Temple and Schur bounds for Cu₆ as a ring of 6 with second-neighbour bonds

All 6 sites are Cu²⁺ (s = 1/2). H = Σ J Sᵢ·Sⱼ over 12 bonds (model values, cm⁻¹):
J = 60 on 1–6, 2–3, 4–5
J = 20 on 1–2, 1–3, 1–5, 2–4, 2–6, 3–4, 3–5, 4–6, 5–6
Bound E(S), the lowest energy of total spin S, and find the ground state's spin.

Bounds are rounded outwards (lower ones down, upper ones up), and the terms of Schur's sum are rounded up. Errors and differences come from the printed numbers.

With S(…) summing spins, H is H₀ = 60 S₁·S₆ + 60 S₄·S₅ + 20 S(1,6)·S(4,5) + 60 S₂·S₃ + 20 S(1,4,5,6)·S(2,3) plus V = −20 S₁·S₄ − 20 S₂·S₅ − 20 S₃·S₆. If S(1,6), S(4,5), S(1,4,5,6) and S(2,3) have spins a, b, c and d, H₀ has Kambe's levels ε = 20 a(a+1) + 20 b(b+1) + 20 d(d+1) + 10 S(S+1) − 135. Piece by piece,
  −20 S₁·S₄ ≥ −20×(1/2)×(1/2) = −5
  −20 S₂·S₅ ≥ −20×(1/2)×(1/2) = −5
  −20 S₃·S₆ ≥ −20×(1/2)×(1/2) = −5
So V ≥ −5 − 5 − 5 = −15.

By Weyl, a sector's nth level is at least its nth ε − 15; ρ is this bound for n = 2. Its first Kambe state has ⟨H⟩ = η ≥ E, where each bond of V adds J × projection factors × the dot product of the groups it joins. V's squared elements w to other states follow from 6j symbols, and only nonzero ones are listed. Temple gives E ≥ η − Σw/(ρ − η) if η < ρ. The Schur complement gives E ≥ L if L < ρ and Σ w/(ε − 15 − L) ≤ η − L.

S = 0, 5 multiplets: (a, b, c, d) = (0, 0, 0, 0) at ε = −135, (1, 1, 0, 0) at −55, (0, 1, 1, 1) at −55, (1, 0, 1, 1) at −55, …
  η = −135 + 0 + 0 + 0 = −135, and ρ = −70.
  To (1, 1, 0, 0) at −55: w = 20²×3/16 = 75
  To (0, 1, 1, 1) at −55: w = 20²×3/16 = 75
  To (1, 0, 1, 1) at −55: w = 20²×3/16 = 75
  Temple: E ≥ −135 − 225/65 ≥ −138.47.
  Schur: L = −138.3 works, as 75/68.3 + 75/68.3 + 75/68.3 ≤ 1.099 + 1.099 + 1.099 = 3.297 ≤ 3.3.

S = 1, 9 multiplets: (a, b, c, d) = (0, 0, 0, 1) at ε = −75, (0, 1, 1, 0) at −75, (1, 0, 1, 0) at −75, (0, 1, 1, 1) at −35, …
  η = −75 + 0 + 0 + 0 = −75. The lowest ε is degenerate, so Weyl's E ≥ −90 stands.

Diagonalization certifies −137.298 ≤ E(0) ≤ −137.297. Errors from that upper end, relative to η − E ≈ −135 + 137.297 = 2.297, with Schur and Ritz keeping the lowest Kambe states exactly:
  Weyl: ≥ −150 (553%)
  Temple: ≥ −138.47 (51%)
  1 state: ≥ −138.3 (44%), ≤ −135 (100%)
  4 states: ≥ −137.326 (1.3%), ≤ −137.201 (4.2%)
Second-order perturbation theory, −135 − 75/80 − 75/80 − 75/80 ≈ −137.81, is too low by 22% of η − E.

For other spins Weyl gives E(2) ≥ −10 from (0, 1, 1, 1), E(3) ≥ 90 from (1, 1, 2, 1). So S = 0 is lowest, by between −90 + 137.297 = 47.297 and −75 + 137.298 = 62.298 cm⁻¹.